Exactly solvable pieces for the mixed-spin (1/2, 5/2) Heisenberg model on a partly bond-decorated trellis lattice, J = (1, −1/2, 3/4)

Spins 1/2 (A sites) and 5/2 (B sites) sit on the infinite trellis lattice with an extra site on each bond of one kind. Its 2D cell has four sites (A1, A2, B1, B2), and B2(1,0) is B2 shifted by (1,0) cells. Each cell's seven bonds form three symmetry classes:
class 1, J₁ = 1: A1–B2, A1–B2(1,0), A2–B1, A2–B1(1,0) (making chains)
class 2, J₂ = −1/2: A1–A2, A1–A2(1,0) (original bonds, making chains)
class 3, J₃ = 3/4: A1–A2(0,1) (original bonds, making dimers)
H = Σ J Sᵢ·Sⱼ counts each bond once, with ħ = 1. Bound the ground-state energy per site, e.

Decimal bounds are rounded outwards (lower ones down, upper ones up). Gaps and percentages come from the printed numbers.

Let cₖ be the mean of ⟨S·S⟩ over class k. The classes have 1, 1/2 and 1/4 bonds per site, so e = c₁ − (1/4)c₂ + (3/16)c₃. An operator inequality on a small piece, averaged over its symmetry copies, constrains c₁, c₂ and c₃ in any state. Minimizing e under such constraints gives a lower bound. A piece's sites are numbered as listed, and a sum of spins shares its letter with its quantum number.

Single bonds allow −7/4 ≤ c₁ ≤ 5/4 for spins 1/2 and 5/2 and −3/4 ≤ c₂, c₃ ≤ 1/4 for spins 1/2 and 1/2, so e ≥ −125/64, with the optimum c = (−7/4, 1/4, −3/4).

Stars.
(a) On the two-arm star {A1, B2, B2(1,0)}, K = S₂+S₃ and T = S₁+K give S₁·K = (1/2)T(T+1) − (1/2)K(K+1) − 3/8, with minimum −3 at (K, T) = (5, 9/2) (next −5/2 at (4, 7/2), then −2 at (3, 5/2)). Its two bonds of class 1 give 2c₁ ≥ −3, which the last optimum's −7/2 violates.
(b) On the three-arm star {A1, A2(0,1), B2, B2(1,0)}, K = S₂+S₃+S₄ and T = S₁+K give S₁·K = (1/2)T(T+1) − (1/2)K(K+1) − 3/8, with minimum −13/4 at (K, T) = (11/2, 5) (next −11/4 at (9/2, 4), then −9/4 at (7/2, 3)). Its bonds 1–3, 1–4 (class 1) and 1–2 (class 3) give 2c₁ + c₃ ≥ −13/4, which the last optimum's −17/4 violates.
By c₂ ≤ 1/4, (a) and (b), e = (1/4)(−c₂) + (5/16)(2c₁) + (3/16)(2c₁ + c₃) ≥ −1/16 − 15/16 − 39/64 = −103/64, now at c = (−3/2, 1/4, −1/4).

Complete multipartite pieces gain nothing, as c = (−3/2, 1/4, −1/4) still satisfies the one inequality kept for these pieces: 2c₁ + 2c₂ ≥ −4, from equal weights on the square {A1, A1(1,0), A2(1,0), B2(1,0)} (opposite corners first).

Trial states give upper bounds.
Put B1 and B2 down and A1 and A2 up, reversing with each step along the second axis. Then 4 of 4, 0 of 2 and 1 of 1 bonds are antiparallel, so c = (−5/4, 1/4, −1/4) and e ≤ −87/64 < −1.3593.
On each antiparallel bond of class 1, with i up and j down, now apply exp(−2iθ SˣᵢSʸⱼ), and write s = sin θ, u = cos θ. These gates commute, and a partner of spin S shortens a site's mean spin by u^(2S). Summing 2S over a site's partners gives m = 10 (A1, A2) and 2 (B1, B2). With g = uᵐ⁻¹, a gated bond's ⟨S·S⟩ is multiplied by gᵢgⱼ + s(gᵢ + gⱼ), and any other's by u^(2S) for each partner that its ends don't share:
  c₁ = −(5/4)u¹⁰ − (5/4)su − (5/4)su⁹
  c₂ = (1/4)u²⁰
  c₃ = −(1/4)u²⁰
At s = 0.16, c ≈ (−1.4734, 0.1929, −0.1929) and e ≤ −1.5577.

Each row keeps the pieces above it, except in the last column. Gaps run from the exact fractions above to the −1.5577 of the gated state, relative to its magnitude.
pieces added | inequalities kept for these pieces (the strongest for each left side) | e ≥ | gap | e ≥ from these and single bonds
single bonds | 6 | −1.9532 | 25% | −1.9532
stars | 13 | −1.6094 | 3.3% | −1.6094
complete multipartite pieces | 1 | −1.6094 | 3.3% | −1.9532
Of the inequalities kept in all rows together, eleven aren't printed above, as no bound in the table needs them.

So −1.6094 ≤ e ≤ −1.5577. The gated state leaves slack 0.0571 in c₂ ≤ 1/4, 0.0532 in (a) and 0.1103 in (b). Multiplied by 1/4, 5/16 and 3/16, that is 28%, 32% and 40% of the gap of 0.0517. With e ≤ −1.5577, single bonds and the lettered inequalities force −1.500 ≤ c₁ ≤ −1.417; c₂ ≥ 0.043; −0.416 ≤ c₃ ≤ 0.026. Separable pairs have c₁ ≥ −5/4, so there are entangled bonds in class 1.